Is there a gap in a qubit chain with the moves 001 ↔ 100, 010 ↔ 101 and 011 ↔ 111?

Each site of an infinite chain has the states |0⟩, |1⟩, and H = Σhᵢ, where hᵢ acts on 3 consecutive sites as P₁ + P₂ + P₃ + P₄, with orthogonal projectors on
P₁: 3|001⟩ − |100⟩
P₂: |010⟩ − 2|101⟩
P₃: |011⟩ + 3|111⟩
P₄: |110⟩
Bound Δ, the infimum of the positive spectrum over all finite defects and domain walls between zero-energy states.

All bounds are rounded outwards (lower ones down, upper ones up). The percentage width comes from the printed bounds, as does the percentage after “at least”, which is rounded down.

Up to period 3, the repeating pattern on which no term acts is 0.

Upper bounds. H maps a finite defect in such patterns only to other shapes and positions of it, and any positive level among these is at least Δ (z is the Bloch phase per step, tried at ±1). A search of hundreds of defects for low levels gave this example:
- …000 1 000… reaches more than 1000 shapes. Keeping 3, 10, 40, 200, 1000 of them, always adding the narrowest neighbour (widths up to 4, 5, 7, 9, 11), and minimizing ⟨H²⟩/⟨H⟩, which ignores zero modes, gives Δ ≤ 0.555, 0.499, 0.485, 0.4813, 0.4808, the last at z = −1.

On 4 sites, h₁+h₂ splits the strings on which it acts into connected classes:
0001 0100 1010 1101: [[9,−3,0,0], [−3,3,−4,0], [0,−4,10,−4], [0,0,−4,18]]/10, characteristic polynomial 250x⁴ − 1000x³ + 1255x² − 510x + 9, eigenvalues 0.0185, 0.871, 1.13, 1.98
the 9 strings connected to 0010: eigenvalues 0.000265, 0.425, 0.517, 0.807, …
0110 1110: [[11,3], [3,19]]/10, eigenvalues 1, 2

On 5 sites, h₁+h₂+h₃ has these classes:
the 31 strings connected to 00001: eigenvalues 0.00417, 0.0230, 0.561, 0.604, …

A short certificate, checked exactly, is M = −0.05{h₁,h₂} + 0.3{h₂,h₃} + 0.75{h₃,h₄} + 0.25{h₁,h₃} + 0.75{h₂,h₄} + {h₁,h₄} + ΣᵢΣ_P aᵢ(P) Pᵢ ≥ 0, where h = ΣP:
projector | a₁, a₂, a₃, a₄ | 1 − Σa
P₁ | 0.05, 0.23, 0.15, 0.29 | 0.28
P₂ | 0.1, 0.4, 0.4, −0.18 | 0.28
P₃ | 0.6, −0.2, 0.2, 0.12 | 0.28
P₄ | 0.2, 0.7, 0.4, −0.58 | 0.28
The anticommutators have total weight 1 at each distance up to 3, as in H², and farther terms commute and have products ≥ 0. So the translates of M add up to at most H² − 0.28H, and Δ ≥ 0.28.

Lower bounds. Let εₘ be the least nonzero level of m consecutive terms with open ends. Terms more than 2 apart commute, so their products are ≥ 0, and ‖h‖ ≤ 1. Squaring the block and adding its translates, as Knabe did, then gives Δ ≥ (mεₘ − 2²)/(m − 2), which no length below makes positive. More flexibly, a semidefinite program makes Σᵢⱼhᵢhⱼ/(m − |i − j|) − γΣhᵢ/m + Y⊗1 − 1⊗Y ≥ 0 on the block, where Y acts on the excited states of m − 1 terms, within each class of strings that they connect. Over all translates Y cancels and only distant products are missing, so H² ≥ γH and Δ ≥ γ.
m | largest matrix | εₘ ≥ | in the class of | unknowns in Y | γ | seconds
3 | 31 | 0.00416 | 00001 | 58 | 0.351 | 0.04
4 | 63 | 0.00490 | 000001 | 496 | 0.427 | 0.1
5 | 127 | 0.00520 | 0000001 | 2016 | 0.461 | 3
6 | 255 | 0.00530 | 00000001 | 8128 | 0.4732 | 91

What mattered at m = 4. Each version of that inequality is limited by a worst block state (uncertified), whose products at distance 0, 1, … add up to about the best γ, in units of its energy. With Y = 0 it has 22, 32, 39, 7% of its energy on successive terms, whereas Y forces equal shares.
version | % of its energy in the leading parts of h | products by distance | γ
Y = 0 | P₂: 61, P₄: 29, P₁: 8, P₃: 2 | 1.000, −0.892, −0.640, 0.012 | none
no products beyond distance 2 | P₁: 90, P₂: 6, P₄: 4, the rest: <1 | 1.000, −0.014, −0.606 | 0.380
full | P₁: 91, P₂: 6, P₄: 3, the rest: <1 | 1.000, 0.017, −0.619, 0.030 | 0.427

So 0.4732 ≤ Δ ≤ 0.4808, a width of 1.6% of the upper bound. The level ε₆ ≤ 0.00531, with 22, 31, 34, 9, 3, 1% of its energy on successive terms, lies at least 98% below Δ: the ends put it inside the bulk gap.